Blume–Emery–Griffiths model on the square bilayer, with J₁, J₁′, J₂, K₁, h and D

The infinite square bilayer consists of the integer points (x, y, z) with z = 0 or 1, with metric R² = x² + y² + z². Each site has a spin S = 0 or ±1, and H = Σ J SᵢSⱼ + Σ K Sᵢ²Sⱼ² + Σ D Sᵢ² − Σ h Sᵢ, counting each pair once, with couplings labelled by symmetry class.

class | R² | example | pairs per site
1 | 1 | (0,0,0) to (1,0,0), Δz = 0 | 2
1′ | 1 | (0,0,0) to (0,0,1), Δz = ±1 | 1/2
2 | 2 | (0,0,0) to (1,0,1), Δz = ±1 | 2

Bound the ground-state energy per site, E₀, for (J₁, J₁′, J₂, K₁, h, D) = (3, 1, −3, 3, 3, 1), (3, −3, 1, 1, 11, 4), (6, 5, 4, 5, 16, 1) and (4, 4, 1, 3, 2, 2).

With spatial averages M = ⟨S⟩, Q = ⟨S²⟩, C = ⟨SᵢSⱼ⟩ and X = ⟨Sᵢ²Sⱼ²⟩, the energy per site is E = 2J₁C₁ + (1/2)J₁′C₁′ + 2J₂C₂ + 2K₁X₁ − hM + DQ. An inequality that holds in every state of a small cluster can be averaged over all the cluster's symmetry images. That makes it a linear constraint on these moments in any configuration, periodic or not. Below, a, b, c, … are the values on a cluster's sites, in order, and brackets give the classes of their pairs. Each step adds a constraint that the last optimum violates, and minimizes E again. The steps were picked from a wider search, with the final certificate known.

For (3, 1, −3, 3, 3, 1), E = −3M + Q + 6C₁ + (1/2)C₁′ − 6C₂ + 6X₁. Term by term, E ≥ −31/2 at the moments (M, Q, C₁, C₁′, C₂, X₁) = (1, 0, −1, −1, 1, 0).
On the site a (0,0,0), the integer N = a has ⟨N⟩ = M and ⟨N²⟩ = Q, so N(N−1) ≥ 0 gives L₁ = −M + Q ≥ 0. It was −1 at the last optimum; now linear programming gives E ≥ −29/2 at (1, 1, −1, −1, 1, 0).
On (0,0,0), (1,0,0) [in class 1], (a+b)(a+b−1) ≥ 0 gives L₂ = −M + Q + C₁ ≥ 0. It was −1; now E ≥ −23/2 at (0, 1, −1, −1, 1, 0).
On the sites of L₂, ab + a²b² ≥ 0 in all 3² states, so L₃ = C₁ + X₁ ≥ 0. It was −1; now E ≥ −17/2 at (1, 1, 0, −1, 1, 0).
On the sites of L₂, −a² − b² + a²b² ≥ −1 in all 3² states, so L₄ = 1 − 2Q + X₁ ≥ 0. It was −1; now E ≥ −15/2 at (1/2, 1/2, 0, −1, 1, 0).
On (0,0,0), (1,0,1) [in class 2], (a−b)(a−b−1) ≥ 0 gives L₅ = Q − C₂ ≥ 0. It was −1/2; now E ≥ −11/2 at (0, 1, −1, −1, 1, 1).
The certificate is E + 11/2 = 3L₂ + 3L₃ + 3L₄ + 4L₅ + (1/2)(1 + C₁′) + 2(1 − C₂), in which no term is negative. From above, a search of periodic cells suggests S = −1 where x + y + z ≡ 0 mod 2; otherwise S = +1 (4-site cell). Per cell SᵢSⱼ sums to −8 over 8, −2 over 2 and 8 over 8 pairs, which matches the optimum, so E₀ = −11/2.
Relative to the ordering energy (a uniformly random configuration’s energy minus this one’s), 10/3 + 11/2 = 53/6, the gap went 113%, 102%, 68%, 34%, 23%, 0, and dropping one constraint reopens it to 34% (L₂), 23% (L₃), 34% (L₄) or 23% (L₅). As Q = 1 + L₅ − (1 − C₂), and Q ≤ 1 always, any configuration within ε of E₀ has 1 − (1/2)ε ≤ Q ≤ 1.

For (3, −3, 1, 1, 11, 4), E = −11M + 4Q + 6C₁ − (3/2)C₁′ + 2C₂ + 2X₁. With L₁ to L₅, E ≥ −17/2 at (1, 1, 0, 1, −1, 1).
On the sites of L₂, (a+b−1)(a+b−2) ≥ 0 gives L₆ = 1 − 3M + Q + C₁ ≥ 0. It was −1; now E ≥ −7 at (1/2, 1/2, 0, 1, −1, 0).
On the sites of L₅, (a+b)(a+b−1) ≥ 0 gives L₇ = −M + Q + C₂ ≥ 0. It was −1; now E ≥ −5 at (1/2, 1/2, 0, 1, 0, 0).
On (0,0,0), (0,0,1) [in class 1′], (a−b)(a−b−1) ≥ 0 gives L₈ = Q − C₁′ ≥ 0. It was −1/2, but (1/2, 1, −1/2, 1, −1/2, 1) still reaches −5.
On the sites of L₅, −a − b + ab ≥ −1 in all 3² states, so L₉ = 1 − 2M + C₂ ≥ 0. It was −1/2; now E ≥ −17/4 at (1/2, 1/2, 0, 1/2, 0, 0).
The certificate is E + 17/4 = (1/2)L₁ + (23/4)L₂ + 2L₄ + (1/4)L₆ + (3/2)L₈ + 2L₉. Take S = +1 where x + y ≡ 0 mod 2; otherwise S = 0 (4-site cell). Per cell SᵢSⱼ sums to 0 over 8, 1 over 2 and 0 over 8 pairs, which matches the optimum, so E₀ = −17/4.
Relative to the ordering energy, 32/9 + 17/4 = 281/36, the gap went 54%, 35%, 9.6%, 9.6%, 0, and dropping one constraint reopens it to 21% (L₂), 9.6% (L₄), 3.2% (L₆), 9.6% (L₈) or 9.6% (L₉). Dropping just L₁ costs nothing. For general couplings the multipliers are (J₁′ + 8K₁ + 2D − 4J₁)/2 on L₁, (8J₁ + J₁′ + 8J₂ + 8K₁ − 2h + 2D)/4 on L₂, 2K₁ on L₄, (2h − J₁′ − 8J₂ − 8K₁ − 2D)/4 on L₆, −J₁′/2 on L₈ and 2J₂ on L₉. Varying h alone, the proof holds for 21/2 ≤ h ≤ 45/2. Above 45/2 the structure is beaten by S = +1 everywhere, with moments (1, 1, 1, 1, 1, 1).

For (6, 5, 4, 5, 16, 1), E = −16M + Q + 12C₁ + (5/2)C₁′ + 8C₂ + 10X₁. With L₁ to L₉, E ≥ −23/2 at (0, 1, −1, −1, −1, 1).
On the right triangle a (0,0,0), b (1,0,0), c (0,0,1) [ab in class 1; ac in 1′; bc in 2], (2a+3b+2c−1)(2a+3b+2c−2) ≥ 0 gives L₁₀ = 2 − 21M + 17Q + 12C₁ + 8C₁′ + 12C₂ ≥ 0. It was −13; now E ≥ −15/2 at (1/2, 1/2, 0, 0, 0, 0).
On the sites of L₁₀, (a+2b+c−1)(a+2b+c−2) ≥ 0 gives L₁₁ = 1 − 6M + 3Q + 2C₁ + C₁′ + 2C₂ ≥ 0. It was −1/2; now E ≥ −269/36 at (5/18, 13/18, −4/9, 5/18, −4/9, 4/9).
On the sites of L₁₀, −a − 2b − c + 2b² + 2ab + ac + 2bc ≥ −1 in all 3³ states, so L₁₂ = 1 − 4M + 2Q + 2C₁ + C₁′ + 2C₂ ≥ 0. It was −1/6; now E ≥ −43/6 at (1/3, 2/3, −1/3, 1/3, −1/3, 1/3).
On the sites of L₁₀, −2a − 4b − 3c + 2b² + c² + 3ab + 2ac + 4bc + a²b² ≥ −2 in all 3³ states, so L₁₃ = 2 − 9M + 3Q + 3C₁ + 2C₁′ + 4C₂ + X₁ ≥ 0. It was −1/3; now E ≥ −7 at (1/4, 3/4, −1/2, 1/2, −1/2, 1/2).
The certificate is E + 7 = (15/2)L₃ + 2L₄ + (1/2)L₇ + (5/2)L₉ + (3/2)L₁₂ + (1/2)L₁₃. Take S = −1 at (0,0,0); S = 0 at (0,0,1); otherwise S = +1, with periods (1,1,0), (1,−1,0) (4-site cell). Per cell SᵢSⱼ sums to −4 over 8, 1 over 2 and −4 over 8 pairs, which matches the optimum, so E₀ = −7.
Relative to the ordering energy, 46/9 + 7 = 109/9, the gap went 37%, 4.1%, 3.9%, 1.4%, 0, and dropping one constraint reopens it to 29% (L₃), 10% (L₄), 1.4% (L₇), 3.7% (L₁₂) or 1.4% (L₁₃). Dropping just L₉ costs nothing. The simpler choice of S = 0 everywhere has moments (0, 0, 0, 0, 0, 0), so the certificate's nonzero terms are L₄ = 1, L₉ = 1, L₁₂ = 1 and L₁₃ = 2, and it lies 2·1 + (5/2)·1 + (3/2)·1 + (1/2)·2 = 7 above the lower bound.

For (4, 4, 1, 3, 2, 2), E = −2M + 2Q + 8C₁ + 2C₁′ + 2C₂ + 6X₁. With L₁ to L₁₃, E ≥ −50/17 at (−1, 9/17, −1, −1, −1, 1).
On the sites of L₁₀, (2a+2b+c)(2a+2b+c−1) ≥ 0 gives L₁₄ = −5M + 9Q + 8C₁ + 4C₁′ + 4C₂ ≥ 0. It was −106/17; now E ≥ −8/5 at (−7/10, 1/2, 0, −1, −1, 0).
On the sites of L₁₀, (a+b+c)(a+b+c+1) ≥ 0 gives L₁₅ = 3M + 3Q + 2C₁ + 2C₁′ + 2C₂ ≥ 0. It was −23/5; now E ≥ −13/11 at (3/22, 1/2, 0, −1, 1/22, 0).
On the sites of L₁₀, (a+b+c)(a+b+c−1) ≥ 0 gives L₁₆ = −3M + 3Q + 2C₁ + 2C₁′ + 2C₂ ≥ 0. It was −9/11; now E ≥ −4/5 at (0, 4/5, −3/5, −1, 2/5, 3/5).
On the sites of L₁₀, a² + b² + ab + ac + bc − a²b² ≥ 0 in all 3³ states, so L₁₇ = 2Q + C₁ + C₁′ + C₂ − X₁ ≥ 0. It was −1/5; now E ≥ −2/3 at (1/6, 5/6, −2/3, −1, 2/3, 2/3).
On the square a (0,0,0), b (1,0,0), c (0,0,1), d (1,0,1) [ab, cd in 1; ac, bd in 1′; ad, bc in 2], N = a+b+c+d has ⟨N⟩ = 4M and ⟨N²⟩ = 4Q + 4C₁ + 4C₁′ + 4C₂, so N(N−1) ≥ 0 gives L₁₈ = −M + Q + C₁ + C₁′ + C₂ ≥ 0. It was −1/3; now E ≥ 0 at (1/2, 1/2, 0, −1/2, 1/2, 0).
The certificate is E = 6L₃ + 2L₁₈. Take S = 0 everywhere. Per cell SᵢSⱼ sums to 0 over 4, 0 over 1 and 0 over 4 pairs, and the moments are (0, 0, 0, 0, 0, 0), so E₀ = 0.
Relative to the ordering energy, 4, the gap went 74%, 40%, 30%, 20%, 17%, 0, and dropping one constraint reopens it to 100% (L₃) or 17% (L₁₈).

The searches whose results were kept took 0.2 s.